Density-matrix conditions for a Möbius ladder with 6 rungs in the extended Hubbard model

The 12 sites have one orbital each, and the 18 bonds are 1–2–…–12, 1–7, 1–12, 2–8, 3–9, 4–10, 5–11 and 6–12. The Hamiltonian is H = −t Σ hᵢⱼ + U Σ nᵢ↑nᵢ↓ + V Σ (nᵢ − 1)(nⱼ − 1), where hᵢⱼ = Σσ (c†ᵢσ cⱼσ + h.c.) hops along a bond. Here t = −1, U = 8 and V = 3 on the bonds, so energies are in units of |t|.

We bound E₀, the lowest energy of this finite lattice model with 12 electrons and any spin, by minimizing ⟨H⟩ under conditions that every two-electron density matrix obeys. The dual solutions are verified in interval arithmetic.

Bounds are rounded outwards (lower ones down, upper ones up, after a tiny safety margin that can shift even round values). Gaps, gains and their percentages come from the printed numbers.

The one-electron levels are −2.732 (twice), −1 (three times), 0 (twice), 0.732 (twice), 2 (twice) and 3, so 12 free electrons leave an open shell, with two in the two orbitals at 0. The best determinant found, which breaks spin symmetry with |n↑ − n↓| up to 0.88, gives E₀ ≤ −5.560 and a Lanczos vector of spin 0 over 853,776 determinants gives E₀ ≤ −7.100, a correlation energy of 1.540.

Averaged over spin rotations and the 24 permutations of the sites that preserve H, the one- and two-electron density matrices have 287 distinct entries, which fix ⟨H⟩ and are tied by ⟨Σnᵢ⟩ = 12 and ⟨c†c(Σnᵢ − 12)⟩ = 0. Condition D asks for ⟨A†A⟩ ≥ 0 for every combination A of products cc, which gives blocks of 78 singlet and 66 triplet pairs. Alone, it lets all 66 electron pairs take the ground state of two electrons with the one-body terms divided by 11, after the products of charges are expanded. That energy is at least −2.0614 for a singlet and −2.0998 for a triplet, so E₀ ≥ 54 + 66×(−2.0998) = −84.5868. This puts 5.56 electrons in one orbital.

Q does the same for c†c†, and G for c†c less a constant, with 144 charge and 144 spin operators. T1 and T2 ask for ⟨A†A + AA†⟩ ≥ 0 with A made of ccc or of c†cc, in which three-electron terms cancel. Here their terms lie on at most two sites or on one of the 36 connected triples. Symmetry splits the blocks further.

conditions | largest block | seconds | E₀ ≥ | gap/correlation energy
DQ | 24 | 0.2 | −54.001 | 3046%
DG | 36 | 0.8 | −9.299 | 143%
DQG | 36 | 0.9 | −9.282 | 142%
DQG + T1 | 51 | 1.1 | −9.230 | 138%
DQG + T2 terms within a bond | 36 | 0.9 | −9.282 | 142%
DQG + T2 terms on any two sites | 102 | 1.4 | −9.229 | 138%
DQG + T1 + T2 | 156 | 4.4 | −8.975 | 122%

The optima found violate the missing conditions by these lowest eigenvalues, for A with a unit vector of coefficients over distinct products of spin orbitals.

optimum | Q (singlet, triplet) | G (charge, spin) | T1 (spin ½, 3/2) | T2 (spin ½, 3/2)
D | −4.6, −1.9 | −28, −7.4 | −3.5, −1.4 | −9.7, −2.5
DQ | imposed | −1.6, −1.3 | −0.50, −0.28 | −1.6, −1.3
DG | −0.056, −0.011 | imposed | −0.065, −0.020 | −0.078, −0.027
DQG | imposed | imposed | −0.049, −0.021 | −0.073, −0.029
DQG + T1 | imposed | imposed | imposed | −0.050, −0.019

A most violated T2 operator at the DQG optimum has 0%, 59% and 41% of its weight on one, two and three sites. Of the 0.307 that T1 and T2 gain together, T1 alone brings 17% and T2 within bonds 0%. Taking one block out of DQG lowers its unrounded bound by 44.719 for G's charge block, 0.828 for G's spin block, 0.017 for D's singlets, 0.016 for Q's singlets, 0.008 for D's triplets and 0.002 for Q's triplets. Some of the uncertified optimal moments compare with the symmetry-averaged trial state's as follows.

moment | DQ | DQG | all five | trial state
⟨n₁↑n₁↓⟩ | 0.000 | 0.233 | 0.214 | 0.094
⟨h₁₂⟩ | 0.000 | −0.786 | −0.811 | −0.707
⟨h₁₇⟩ | 0.000 | −0.560 | −0.567 | −0.582
⟨S₁·S₂⟩ | 0.000 | −0.144 | −0.182 | −0.265
⟨S₁·S₇⟩ | 0.000 | −0.067 | −0.106 | −0.289
natural occupation 5 | 1.000 | 1.613 | 1.576 | 1.482
natural occupation 6 | 1.000 | 1.008 | 1.005 | 0.999
natural occupation 7 | 1.000 | 1.008 | 1.005 | 0.999
natural occupation 8 | 1.000 | 0.410 | 0.424 | 0.579

As the electron number N varies, the first three rungs give these lower bounds.

N | best determinant | trial spin | E₀ ≤ | DQ | DG | DQG | last gap/correlation energy
8 | −7.673 | 0 | −9.476 | −26.190 | −12.194 | −12.193 | 151%
9 | −8.972 | 1/2 | −10.929 | −34.061 | −13.850 | −13.846 | 149%
10 | −9.623 | 0 | −11.611 | −41.357 | −13.982 | −13.979 | 119%
11 | −7.716 | 1/2 | −9.619 | −48.001 | −12.469 | −12.462 | 149%
12 | −5.560 | 0 | −7.100 | −54.001 | −9.299 | −9.282 | 142%
13 | 0.276 | 1/2 | −1.703 | −39.872 | −4.575 | −4.507 | 142%
14 | 6.333 | 0 | 4.140 | −25.482 | 1.693 | 1.922 | 101%